The best order of 6 unequal screened charges in a linear harmonic trap

6 classical particles move on the x axis: 2 of kind A (charge q = 1, trap energy 0.5x²), 2 of kind B (charge q = 2, trap energy x²), 1 of kind C (charge q = 3, trap energy 1.5x²) and 1 of kind D (charge q = 9, trap energy 4.5x²). A pair at distance r adds qq′ exp(−r)/r. Find the order in the ground state, and enclose its energy E₀.

Bounds, including the cost of other orders, are rounded outwards (lower ones down, upper ones up), and the closest rival's energy down and its slack up. Percentages come from the printed bounds.

Clusters first. Write each trap energy as kx²/2. The k total 18, so Lagrange's identity bounds the trap energy below by Σ_pairs kk′r²/36, and each pair can be minimized alone.
pair | number | energy | best r | minimum
AA | 1 | (1/36)r² + exp(−r)/r | 1.959 | 0.1786
AB | 4 | (1/18)r² + 2 exp(−r)/r | 1.959 | 0.3572
AC | 2 | (1/12)r² + 3 exp(−r)/r | 1.959 | 0.5357
AD | 2 | (1/4)r² + 9 exp(−r)/r | 1.959 | 1.6072
BB | 1 | (1/9)r² + 4 exp(−r)/r | 1.959 | 0.7143
BC | 2 | (1/6)r² + 6 exp(−r)/r | 1.959 | 1.0715
BD | 2 | (1/2)r² + 18 exp(−r)/r | 1.959 | 3.2144
CD | 1 | (3/4)r² + 27 exp(−r)/r | 1.959 | 4.8216
So E₀ ≥ 20.00. The sum of a triple's three such pair energies has the minimum (certified as below) ABA 1.0812 (×2), ACA 1.4551 (×1), ADA 3.6269 (×1), ABB 1.7677 (×2), ACB 2.3425 (×4), ADB 5.6306 (×4), ADC 7.6211 (×2), BCB 3.5554 (×1), BDB 8.0163 (×1), BDC 10.3767 (×2). Each pair lies in 4 triples, and dividing the total by 4 gives E₀ ≥ 22.55. The 15 clusters of 4, divided by 6, give 25.73. The 6 clusters of 5, divided by 4, give 28.24.

In a fixed order each pair energy is convex in x′ − x, so it lies above its tangent at trial positions, a constant force qq′ e⁻ʳ(1 + r)/r². The particles then decouple. With G the net force on one from the others, minimizing kx²/2 − Gx gives E ≥ E_trial − Σ (kx − G)²/(2k) for that whole order. Take ABCDBA at −2.801, −1.955, −1.006, 0.387, 1.789, 2.664. For each later particle, a row gives the distance, the pair energy and the force on that particle.
A₁ | 0.846, 1.01449, 2.2136 | 1.795, 0.27765, 0.4323 | 3.188, 0.11646, 0.153 | 4.59, 0.00442, 0.0054 | 5.465, 0.00077, 0.0009
B₂ | 0.949, 2.4476, 5.0267 | 2.342, 0.73887, 1.0544 | 3.744, 0.02528, 0.032 | 4.619, 0.00427, 0.0052
C₃ | 1.393, 4.81327, 8.2686 | 2.795, 0.13119, 0.1781 | 3.67, 0.02083, 0.0265
D₄ | 1.402, 3.15968, 5.4134 | 2.277, 0.4055, 0.5836
B₅ | 0.875, 0.95283, 2.0418
particle | G | kx | slack
A₁ | −2.8052 | −2.801 | 8.8×10⁻⁶
B₂ | −3.9047 | −3.91 | 7.0×10⁻⁶
C₃ | −3.0142 | −3.018 | 2.4×10⁻⁶
D₄ | 3.479 | 3.483 | 8.9×10⁻⁷
B₅ | 3.5871 | 3.578 | 2.1×10⁻⁵
A₆ | 2.658 | 2.664 | 1.8×10⁻⁵
The rows' pair energies sum to 1.41379 + 3.21602 + 4.96529 + 3.56518 + 0.95283, and the trap adds 16.68581. The minimum for ABCDBA is therefore in [30.79886, 30.79893].

trial for ABCDBA | lower | upper | gap/E₀
equal spacing 1.1 from −2.95, matched to the equilibrium | 2 | 34 | 104%
equilibrium rounded to 0.1 | 30.39 | 30.84 | 1.5%
equilibrium rounded to 0.01 | 30.781 | 30.801 | 0.065%
equilibrium rounded to 0.001 | 30.798866 | 30.798926 | 0.00019%
Measured from the final upper bound, the cluster bounds leave 35%, 27%, 16% and 8.3%.

The closest rival, ABBDCA, taken at −2.803, −1.959, −1.124, 0.156, 1.642, 2.643, has the unbalanced forces 0.0005, 0.0011, 0.0043, −0.0163, 0.0039, 0.0025, so it can't go below its energy less its slack, 30.8108 − 0.0001 = 30.8107. Certifying all 90 orders (up to reflection) at their equilibria, in interval arithmetic, took 0.1 s. The table has the lowest 14 and the highest two.
rank | order | spacings | E, at least
1 | ABCDBA | 0.85, 0.95, 1.39, 1.40, 0.87 | 30.798920
2 | ABBDCA | 0.84, 0.83, 1.28, 1.49, 1.00 | 30.8108
3 | AACDBB | 0.68, 0.84, 1.42, 1.33, 0.93 | 30.8407
4 | AABDCB | 0.67, 0.73, 1.32, 1.43, 1.05 | 30.8622
5 | ABADCB | 0.85, 0.69, 1.13, 1.43, 1.05 | 30.979
6 | ABDBCA | 0.87, 1.40, 1.26, 0.91, 0.98 | 31.027
7 | ABCDAB | 0.85, 0.95, 1.39, 1.20, 0.78 | 31.077
8 | ACADBB | 0.98, 0.77, 1.11, 1.33, 0.93 | 31.123
9 | ABDCAB | 0.87, 1.40, 1.39, 0.77, 0.74 | 31.153
10 | ACDBAB | 1.00, 1.49, 1.27, 0.67, 0.73 | 31.185
11 | ACDABB | 1.00, 1.48, 1.09, 0.65, 0.90 | 31.243
12 | AABDBC | 0.67, 0.73, 1.32, 1.29, 0.98 | 31.259
13 | ACBDAB | 0.98, 0.91, 1.26, 1.20, 0.78 | 31.307
14 | ABDACB | 0.87, 1.40, 1.08, 0.74, 1.03 | 31.311
89 | CBBAAD | 0.92, 0.71, 0.55, 0.44, 1.01 | 36.13
90 | CBAABD | 0.91, 0.57, 0.43, 0.55, 1.19 | 36.23
The first equilibrium's energy is at most 30.798921. So 30.798920 ≤ E₀ ≤ 30.798921, and the ground state is ABCDBA. Any inequivalent order costs at least 0.011 more, about 0.036% of E₀.